Ground state of 32 particles with the inverse-cube repulsion 1/r³ in a 3D harmonic trap

32 identical classical particles move in 3 dimensions, each with the energy U = ρ²/2 at distance ρ from the centre. Each of the 496 pairs adds v = 1/r³, with r the straight-line distance. Enclose the lowest energy E₀ over all configurations.

Bounds are rounded outwards (lower ones down, upper ones up). Gaps come from the printed bounds, and shares of the gap are rounded so that they add up.

The tangent in r² at r = 2.5 gives v ≥ 0.16 − 0.01536r² (rounded outwards). As Σ_pairs r² ≤ 32 Σρ², each particle is left with U − 0.49152ρ² ≥ 0, and E₀ ≥ 79.3.

The best of 600 numerical descents (point group C1), with its particles grouped by ρ, and with distances and energies from the unrounded positions:
particles | ρ | nearest r | ΣU | Σv within
6 | 1 to 1.04 | 1.37 to 1.42 | 3.104 | 4.392
26 | 2.1 to 2.39 | 1.37 to 1.6 | 64.998 | 23.727
Pairs between rows add 17.282. The total, verified and rounded up, gives E₀ ≤ 113.51.

Let K(x, x′) = Σ_m K_m(ρ, ρ′) P_m(cos γ), with Legendre polynomials of the angle γ at the centre. If each K_m is a positive semidefinite form in a few functions of ρ, then Σ_ij K, with i = j included, is a sum of squares. Subtracting it and sharing the one-body terms among the pairs gives E₀ ≥ 496 min [v − 2K(x, x′) + W(x) + W(x′)] with W = [U − K(x, x)]/31. With functions adapted to the trial configuration above, a semidefinite program picks K at sampled positions, and the minimum is then bounded rigorously on small cells, and far out by the growth of U. Its dual, the relaxed optimum, is a pair distribution that no configuration need have. The table gives its (uncertified) particle count and mean ρ in zones cut midway between the rows above. Gaps are relative to 32a|v′(a)| = 30.2, with a = 1.47 the median nearest distance.
functions for m = 0, 1, … | relaxed optimum | lower bound | gap | seconds
3 1 1 1 | 22.7 at 1.36, 9.3 at 2.47 | 89.1 | 81% | 4.6
4 3 2 2 1 1 | 2.79 at 0.39, 29.21 at 2.06 | 107.16 | 21% | 4.6
5 3 3 2 2 2 1 1 | 6.59 at 1.07, 25.41 at 2.21 | 111.72 | 5.9% | 7.6
6 4 4 3 3 2 2 2 1 1 1 | 6.06 at 1.03, 25.94 at 2.22 | 112.99 | 1.7% | 11
7 5 5 4 4 3 3 3 2 2 2 1 1 | 5.89 at 1.02, 26.11 at 2.23 | 113.09 | 1.4% | 7.7

A harmonic costs nothing on a thin shell where its own sum vanishes. On the trial's largest row, the unrounded angles give Σ_ij P_m(cos γ) = 0.01, 0.02, 0.15, 0.38, 0.45, 0.27, 2.69, 18.8, 123.49, 50.12, 7.14, 7.44 for m = 1 to 12. Of the best kernel's gap of 0.42 (with shares from unrounded values), 26% is the trial's Σ_ij K, led by m = 8 (8%), m = 7 (5%) and m = 6 (3%). Passing from sampled positions to whole cells loses 16%, and the rest is pairs above the minimum.

The number n of particles with ρ < 1.5625 is 6 in the trial and 5.89 in the best kernel's relaxed optimum. Once n is fixed, pairs with two, one or no particles there can have separate minima. For n = 6 a new kernel gives 15 × 0.23106 + 156 × 0.227951 + 325 × 0.227981 ≥ 113.12. One more kernel is made for n = 0 to 5 together and one for n = 7 to 32 together (22 s in all), and each n takes the best bound from any kernel, the earlier ones included:
n | E, at least
0 | 113.42
1 | 113.40
2 | 113.36
3 | 113.31
4 | 113.24
5 | 113.17
6 | 113.12
7 | 113.17
8 | 113.26
9 | 113.34
10 | 113.43
11 to 32 | 113.53
Bounds above 113.51 rule out all but n = 0 to 10 for a ground state. In all, 113.12 ≤ E₀ ≤ 113.51, a gap of 1.3% against the tangent's 113%.